Anharmonic zero-point energy of singlet BrCI

In dimensionless normal coordinates q ∈ ℝ³, without rotational and Coriolis terms, model singlet BrCI by H = Σωᵢ(pᵢ² + qᵢ²)/2 + V₃ + V₄ + 0.005Σqᵢ⁶, with pᵢ = −i∂ᵢ. In cm⁻¹, ω₁ = 620 (C–Br stretch), ω₂ = 526 (C–I stretch) and ω₃ = 159 (bend), and

V₃ = −33q₁³ − 42q₁²q₂ − 12q₁²q₃ + 40q₁q₂² − 14q₂³ − 16q₂²q₃ − 2.6q₃³,
V₄ = 2.9q₁⁴ + 3.1q₁³q₂ + 1.6q₁²q₂² − 0.94q₁²q₃² − 4.9q₁q₂³ + 0.63q₂⁴ + 0.52q₂²q₃² + 0.075q₃⁴.

These are the leading terms, rounded, of a fit to B3LYP/def2-TZVPP gradients, and the sextic wall is added by hand. Bound the lowest eigenvalue E. All claims are about this model, not about experiment.

Bounds, including any figure marked "at least", are rounded outwards (lower ones down, upper ones up), and the threshold for t is rounded up. Widths and percentages come from the printed numbers.

The wall is needed. Without it, the potential along q = t(1, 2, 0) is 1362t² − 69t³ − 13.62t⁴, negative beyond t = 7.79, so a wave packet moved out there has arbitrarily low energy.

The harmonic ground state has energy 652.5, plus ¾(2.9 + 0.63 + 0.075) + ¼(1.6 − 0.94 + 0.52) = 2.99875 from V₄ and 0.028125 from the wall. So E ≤ 655.526875. At second order, V₃'s mean slopes lower this by 29.5²/1240 + 42²/1052 + 17.9²/318 = 3.386, and its three-quantum states by 1.110 (0.439 from q₁³). The result, 651.031, is no bound.

For polynomials Wᵢ(q), ‖(∂ᵢ + Wᵢ)ψ‖² ≥ 0 says that pᵢ² ≥ ∂ᵢWᵢ − Wᵢ². So E ≥ L if the potential plus Σωᵢ(∂ᵢWᵢ − Wᵢ²)/2 − L is a sum of squares. A semidefinite program finds W and a Gram matrix of size 20, which are then made exact and checked. The slack is the distance from L to the best upper bound, 651.070, relative to the 4.46 by which the harmonic state lies above that.

terms in Wᵢ | coefficients | L | slack | time
linear | 12 | 463.9 | 4200% | 100 ms
linear, and qᵢ², qᵢ³ | 18 | 580.8 | 1580% | 100 ms
any quadratic (without qᵢ³) | 30 | 630.0 | 472% | 200 ms
cubic in qᵢ and one other mode | 48 | 650.42 | 15% | 200 ms
any cubic | 60 | 650.51 | 13% | 200 ms

Ritz's method gives E ≤ 652.15 with up to 2 quanta (10 states), 651.074 with up to 4 quanta (35 states) and 651.070 with up to 6 quanta (84 states). Up to 14 quanta change none of these digits.

The last certificate's largest terms are

W₁ ≈ q₁ − 0.053q₁² − 0.053q₁q₂ − 0.031 + 0.021q₂²
W₂ ≈ 0.999q₂ − 0.058 + 0.051q₁q₂ − 0.027q₂² − 0.017q₁²
W₃ ≈ 0.999q₃ − 0.056q₁² − 0.055 − 0.044q₂² − 0.016q₃²

To first order, −33q₁³ calls for 3·(−33)/1860 = −0.053 as the coefficient of q₁² in W₁; the optimum has −0.053. The dual program is a relaxation: it minimizes the energy over moments of q that obey just these inequalities. The next table gives the fall in L when one Wᵢ alone is kept linear, and uncertified moments for linear W / cubic W / the best Ritz state.

mode | loss | ⟨q⟩ | ⟨q²⟩ | ⟨q⁴⟩
1 (620) | 54 | 0.016 / 0.048 / 0.047 | 0.666 / 0.508 / 0.507 | 30.92 / 0.49 / 0.78
2 (526) | 45 | 0.048 / 0.080 / 0.080 | 0.818 / 0.510 / 0.509 | 69.89 / 0.63 / 0.78
3 (159) | 4.0 | 0.107 / 0.115 / 0.115 | 1.064 / 0.516 / 0.517 | 58.28 / 0.80 / 0.80

Of the first row's slack, the second row (one-mode terms) removes 62%, and the fourth (those and pairs of modes) 99.65%. For this model of singlet BrCI, 650.51 ≤ E ≤ 651.070, a width of 0.086% of E. The harmonic value 652.5 is too high by at least 1.4, and the second-order one is not excluded. With the wall raised from 0.005, the same methods give [650.83, 651.14] (width 0.31) at 0.015 and [651.10, 651.35] (width 0.25) at 0.05.

Gaps and ratios use the printed bounds unless stated. Intermediate decimals and uncertified values are each rounded from full precision, but the second-order result uses the printed terms. The final lower bound is the row 'any cubic', and needs its whole certificate, not just the terms printed.